Glauber dynamics of the Ising model with mixed couplings in a field on the tetragonal lattice

Every site of the tetragonal lattice (each site has 4 in-plane bonds and 2 interlayer bonds) has a spin + or −. A configuration's weight has a factor 3/2 per in-plane bond with equal spins, 3/4 per interlayer bond with equal spins and 2 per +. At rate 1 each site is redrawn given the rest. Bound the generator's least nonzero decay rate Δ, for all large periodic systems whose sides are multiples of 6 cells.

All bounds and ranges are rounded outwards (lower limits down, upper ones up). The percentage width comes from the printed bounds.

Dobrushin's bound. A one-site difference between two coupled copies heals at rate 1. It spreads to a neighbour no faster than its influence, the total variation by which it changes that neighbour's law. So Δ ≥ 1 − Σ influence. Throughout, outside neighbours are treated as independent, even if shared or adjacent, which only adds cases. A site's law, as one neighbour (the partner) changes, with one row for each value of its odds:
other neighbours | odds +:− without the partner | P(+) if the partner is +, − | influence (decimals rounded up)
in-plane bond (largest only):
in-plane ++−, interlayer ++ | 27:16 | 81/113, 9/17 | 360/1921
in-plane ++−, interlayer +− | 3:1 | 9/11, 2/3 | 5/33
in-plane +−−, interlayer ++ | 3:4 | 9/17, 1/3 | 10/51
in-plane +−−, interlayer +− | 4:3 | 2/3, 8/17 | 10/51
in-plane +−−, interlayer −− | 64:27 | 32/41, 128/209 | 1440/8569
in-plane −−−, interlayer ++ | 1:3 | 1/3, 2/11 | 5/33
in-plane −−−, interlayer +− | 16:27 | 8/17, 32/113 | 360/1921
in-plane −−−, interlayer −− | 256:243 | 128/209, 512/1241 | 0.1999
interlayer bond (largest only):
in-plane +++−, interlayer + | 27:8 | 81/113, 9/11 | 126/1243
in-plane +++−, interlayer − | 6:1 | 9/11, 8/9 | 7/99
in-plane ++−−, interlayer + | 3:2 | 9/17, 2/3 | 7/51
in-plane ++−−, interlayer − | 8:3 | 2/3, 32/41 | 14/123
in-plane +−−−, interlayer + | 2:3 | 1/3, 8/17 | 7/51
in-plane +−−−, interlayer − | 32:27 | 8/17, 128/209 | 504/3553
in-plane −−−−, interlayer + | 8:27 | 2/11, 32/113 | 126/1243
in-plane −−−−, interlayer − | 128:243 | 32/113, 512/1241 | 0.1294
With the largest influences rounded up, 1 − (4·0.1999 + 2·0.1419) is about −0.083, so it fails.

Pairs. Minus the generator is a sum H of projectors hₓ = 1 − (conditional average over site x), which commute unless adjacent, so H² ≥ H + Σ{h,h′} over bonds. Also {h,h′} ≥ −c(h + h′), with c the two sites' maximal correlation given the rest. The largest distinct values:
bond | their odds without each other | joint weights | c²
in-plane | 256:243, 256:243 | [[65536,41472], [41472,59049]] | 0.03995
interlayer | 32:27, 32:27 | [[1024,1152], [1152,729]] | 580608²/(2176·1881·2176·1881) = 0.02012
So the largest c on each bond equals the largest influence, and this gains nothing on Dobrushin.

The coefficient of h may depend on the other sites, which h leaves alone. An exact check shows {h,h′} + ah + a′h′ ≥ 0 with these a, listed by the site's odds without its partner, for partner +, −:
interlayer bond: 243:32 → 0.055, 0.114; 27:2 → 0.034, 0.098; 27:8 → 0.084, 0.172; 32:27 → 0.097, 0.197; 128:243 → 0.076, 0.156; 6:1 → 0.059, 0.164; 8:3 → 0.09, 0.189; 8:27 → 0.054, 0.114; 3:2 → 0.099, 0.199; 2:3 → 0.084, 0.171
in-plane bond: 243:64 → 0.207, 0.065; 256:243 → 0.251, 0.156; 27:4 → 0.197, 0.033; 27:16 → 0.234, 0.125; 64:27 → 0.233, 0.097; 12:1 → 0.185, 0.009; 16:3 → 0.2, 0.046; 16:27 → 0.246, 0.187; 3:1 → 0.224, 0.079; 3:4 → 0.244, 0.182; 4:3 → 0.245, 0.141; 1:3 → 0.221, 0.207
Over its bonds, a site's a add up, for example, to 2·0.084 + 0.065 + 3·0.234 = 0.935 amid in-plane +++−, interlayer ++; 0.172 + 0.059 + 0.033 + 3·0.224 = 0.936 amid in-plane +++−, interlayer +−; 2·0.099 + 2·0.125 + 2·0.244 = 0.936 amid in-plane ++−−, interlayer ++; 0.09 + 0.199 + 2·0.079 + 2·0.245 = 0.937 amid in-plane ++−−, interlayer +−; 2·0.084 + 3·0.182 + 0.221 = 0.935 amid in-plane +−−−, interlayer ++; 0.097 + 0.171 + 0.246 + 3·0.141 = 0.937 amid in-plane +−−−, interlayer +−; 2·0.197 + 0.251 + 3·0.097 = 0.936 amid in-plane +−−−, interlayer −−; 0.076 + 0.114 + 4·0.187 = 0.938 amid in-plane −−−−, interlayer +−. The largest possible sum is 0.938, so Δ ≥ 0.062.

Clusters. A semidefinite program shares the products in H² among the bonds and the connected sets of k sites, so that each set's Σb{h,h′} + Σah is ≥ 0 for every boundary. Then Δ ≥ 1 − Σa, summed over the sets that contain a site.
k | shapes | boundary cases | Δ ≥ (each a constant) | Δ ≥ (each a depends on the neighbours) | unknowns in the latter | seconds
2 | 2 | 133 | fails (≈ −0.083) | 0.0665 | 44 | 0.05
3 | 3 | 2070 | fails (≈ −0.062) | 0.0942 | 213 | 3
Without the positive products of non-neighbours, k = 3 gives 0.0818.

Upper bound. Δ ≤ ⟨H²⟩/⟨H⟩ for any test function. Take Σεₓuₓ, with u = 1, −1 on +, − and ε changing sign across interlayer bonds only. With dₓ = hₓuₓ, the ratio is 1 + 2Σ_bonds Re(ε*ε′)⟨dd′⟩/Σ_sites |ε|²⟨d²⟩. Each average lies between its extremes over all boundary conditions of a surrounding patch:
patch | ⟨d²⟩ | ⟨dd′⟩ in-plane | ⟨dd′⟩ interlayer | Δ ≤
12 sites (0.02 s) | 0.331 to 0.876 | −0.16 to −0.027 | 0.024 to 0.107 | 0.822
14 sites (0.04 s) | 0.343 to 0.863 | −0.159 to −0.03 | 0.025 to 0.104 | 0.804
20 sites (1 s) | 0.391 to 0.842 | −0.154 to −0.037 | 0.0277 to 0.0982 | 0.759
Per cell, the last is 1 + (−4·0.037 − 2·0.0277)/(0.842). So 0.0942 ≤ Δ ≤ 0.759, a width of 88% of the upper bound.